Anticommutation bounds for Ising bonds with mixed axes on a ring of 6 with a dangling site on each vertex

With Pauli matrices X, Y, Z on 12 sites, H is the sum of
2XᵢXⱼ on i–j = 1–7, 2–8, 3–9, 4–10, 5–11, 6–12
3ZᵢZⱼ on i–j = 1–2, 1–6, 2–3, 3–4, 4–5, 5–6
Bound its lowest eigenvalue E₀.

Bounds, including those on the stars' eigenvalues, are rounded outwards (lower ones down, upper ones up). Percentages come from the printed bounds.

The 12 terms alone give E₀ ≥ −6×2 − 6×3 = −30. If strings P anticommute in pairs, (Σ cP)² = Σ c². Split H into such groups, and add up their minima:
  2X₁X₇ + 3Z₁Z₂ ≥ −√13
  2X₂X₈ + 3Z₂Z₃ ≥ −√13
  2X₃X₉ + 3Z₃Z₄ ≥ −√13
  2X₄X₁₀ + 3Z₄Z₅ ≥ −√13
  2X₅X₁₁ + 3Z₅Z₆ ≥ −√13
  2X₆X₁₂ + 3Z₁Z₆ ≥ −√13
So E₀ ≥ −6×√13 ≥ −21.634.

Or split H into stars, each with half of each of one site's bonds. Their lowest eigenvalues are at least −3.163 for {1…6} and −1 for {7…12}, so E₀ ≥ −24.978.

From above, take a stabilizer state with Z₁Z₂ = Z₁Z₆ = Z₂Z₃ = Z₃Z₄ = Z₄Z₅ = −1. Then Z₅Z₆ = Z₁Z₂·Z₁Z₆·Z₂Z₃·Z₃Z₄·Z₄Z₅ = −1. The other 6 terms average 0, as each anticommutes with one of these (X₁X₇ with Z₁Z₂, X₂X₈ with Z₁Z₂, X₃X₉ with Z₂Z₃, X₄X₁₀ with Z₃Z₄, X₅X₁₁ with Z₄Z₅, X₆X₁₂ with Z₁Z₆). So E₀ ≤ −6×3 = −18.

A Lanczos vector on 4096 states certifies E₀ ≤ −20.11389. Relative to that upper bound, the groups are 7.6% off, the stars 24% and the stabilizer state 11%. A moment bound minimizes ⟨H⟩ requiring only ⟨O†O⟩ ≥ 0, for O in the span of 1 and:
  the 36 single Paulis (4 moments after symmetry): no gain over −30
  the 12 terms, knowing only which anticommute (Lovász): E₀ ≥ −21.634, 7.6% off
  the terms, with their true products (10 moments): E₀ ≥ −21.634, 7.6% off
  + all strings on a site or bond (14 moments): E₀ ≥ −20.570, 2.3% off
  + products of touching terms (24 moments, 0.1 s): E₀ ≥ −20.134, 0.10% off
  + products of any two terms (50 moments, 0.2 s): E₀ ≥ −20.11390, <0.001% off

Uncertified means of each type of term:
term | Lovász | last relaxation | a ground state
XX | −0.555 | −0.378 | −0.378
ZZ | −0.832 | −0.865 | −0.865